Quantum bond vibrations in a C₁₄H₁₀²⁻ skeleton with two five-membered rings and one eight-membered ring

In a Su–Schrieffer–Heeger model without Coulomb terms, 16 π electrons in all, each of spin ½, move on 14 carbon atoms, bonded along 1–2–3–4–5–1, 2–11–12–13–14–10–11, 3–6–7–8–9–10. The one-electron matrix h has −t on each of the 16 bonds, and each t is the coordinate of its own untruncated oscillator, with the potential (t − 1)²/κ and the quantum ω. In units of an unstrained bond's hopping, κ = 0.8 and ω = 0.1. Enclose the ground energy E, counted from the free oscillators' zero-point energy.

Bounds are rounded outwards (lower ones down, upper ones up), and both terms of a bond's energy are rounded so as to lower it. The tables' gaps come from the printed numbers.

At t = 1, det(x + h) = x(x − 1)(x⁶ − x⁵ − 7x⁴ + 4x³ + 13x² − 3x − 4)(x⁶ + 2x⁵ − 6x⁴ − 11x³ + 9x² + 12x − 5). The occupied Hückel levels are −2.431, −2.013, −1.678, −1.140, −1.000, −0.708, −0.369, 0, which before rounding give −18.674. A Lewis structure that doubles 1–5, 2–11, 3–4, 6–7, 8–9, 10–14, at t = 1.8, gives E ≤ −6·2.8 = −16.8.

At any geometry the electrons' energy is at least −tr|X| + 2μ, with X = h − μ, and tr|X| ≤ tr(A + XA⁻¹X)/2 for every matrix A > 0. That is quadratic in the t's, so H lies above a set of softened harmonic oscillators. For μ = 0 and a diagonal A, each atom adds −A/2. A bond gains −ct², with c the mean of 1/A on its two atoms, and its ground energy is −c/(1 − κc) + (ω/2)(√(1 − κc) − 1).
A = 2.3, as in McClelland's bound, gives E ≥ −14·1.15 − 16(0.6667 + 0.0097) = −26.9224. Better, take A = 2.2 on the ten atoms with two bonds and 2.6 on the four atoms with three bonds:
seven bonds of type 2–2: c = 5/11, 1 − κc = 7/11, energy −0.7143 − 0.0102
six bonds of type 2–3: c = 60/143, 1 − κc = 95/143, energy −0.6316 − 0.0093
three bonds of type 3–3: c = 5/13, 1 − κc = 9/13, energy −0.5556 − 0.0084
So E ≥ −(10·2.2 + 4·2.6)/2 − 7·0.7245 − 6·0.6409 − 3·0.564 = −26.8089.

From above, relaxing the bonds to t = 1 + κp, with p the bond order, moves the levels to −3.50, −2.98, −2.52, −1.71, −1.43, −0.97, −0.64, −0.23, at an elastic cost of 4.662. From the unrounded levels, that determinant gives E ≤ −23.280, and mixing in states with one phonon and one electron–hole pair gives E ≤ −23.335 (20 ms). The unrounded levels' HOMO–LUMO gap goes from 0.514 to 1.209. The tables give upper minus lower bound relative to the upper bound's gain over Hückel, here 4.661. The choice A = |X|, with μ at the Fermi level, makes the inequality exact at one geometry. At the relaxed one its diagonal is 1.98, 2.23, 2.26, 1.97, 2.02, 1.92, 1.97, 1.97, 1.92, 2.26, 2.23, 1.98, 2.02, 1.97. The first two rows are worked above, and each later bound is a separate certificate with a full matrix A.
A | E ≥ | gap
a number | −26.9224 | 77%
by number of bonds | −26.8089 | 75%
|X| with every t ≈ 1.47 | no bound: the oscillators are unstable | undefined
|X| at the relaxed geometry | −23.537 | 4.3%
optimized (40 ms) | −23.531 | 4.2%

At the relaxed geometry the comparison potential touches the true one and is convex, so for classical nuclei that geometry is the global minimum (to 10⁻⁶ in energy). The optimized A leaves frequencies of 0.47, 0.56, 0.60, 0.62, 0.63, 0.67, 0.68, 0.68, 0.68, 0.74, 0.76, 0.78, 0.78, 0.79, 0.81, 0.83 times ω. Against the determinant it loses 0.251, 1.7% of that in the potential's minimum and 98.3% in zero-point energy, while the phonon admixture gains 0.055. Uncertified:
bonds | Hückel p | relaxed t | mean t in the lower bound
1–2, 11–12 | 0.64 | 1.52 | 1.51
1–5, 12–13 | 0.62 | 1.49 | 1.49
2–3, 10–11 | 0.55 | 1.46 | 1.44
2–11 | 0.33 | 1.22 | 1.24
3–4, 10–14 | 0.58 | 1.48 | 1.47
3–6, 9–10 | 0.43 | 1.29 | 1.30
4–5, 13–14 | 0.66 | 1.53 | 1.53
6–7, 8–9 | 0.79 | 1.69 | 1.66
7–8 | 0.47 | 1.30 | 1.32

one change | range of relaxed t | E ≥, relaxed A | E ≥, optimized A | E ≤ | gap
ω = 0.03 | as above | −23.358 | −23.357 | −23.297 | 1.3%
ω = 0.3 | as above | −24.048 | −24.006 | −23.432 | 12%
ω = 0.5 | as above | −24.559 | −24.456 | −23.514 | 19%
ω = 1 | as above | −25.838 | −25.497 | −23.680 | 36%
κ = 0.1 | 1.03 to 1.08 | −19.288 | −19.287 | −19.253 | 5.9%
κ = 0.2 | 1.06 to 1.16 | −19.899 | −19.897 | −19.833 | 5.5%
κ = 0.3 | 1.09 to 1.25 | −20.508 | −20.505 | −20.414 | 5.2%
κ = 1.2 | 1.31 to 2.06 | −25.958 | −25.950 | −25.692 | 3.7%
κ = 1.5 | 1.37 to 2.35 | −27.779 | −27.768 | −27.471 | 3.4%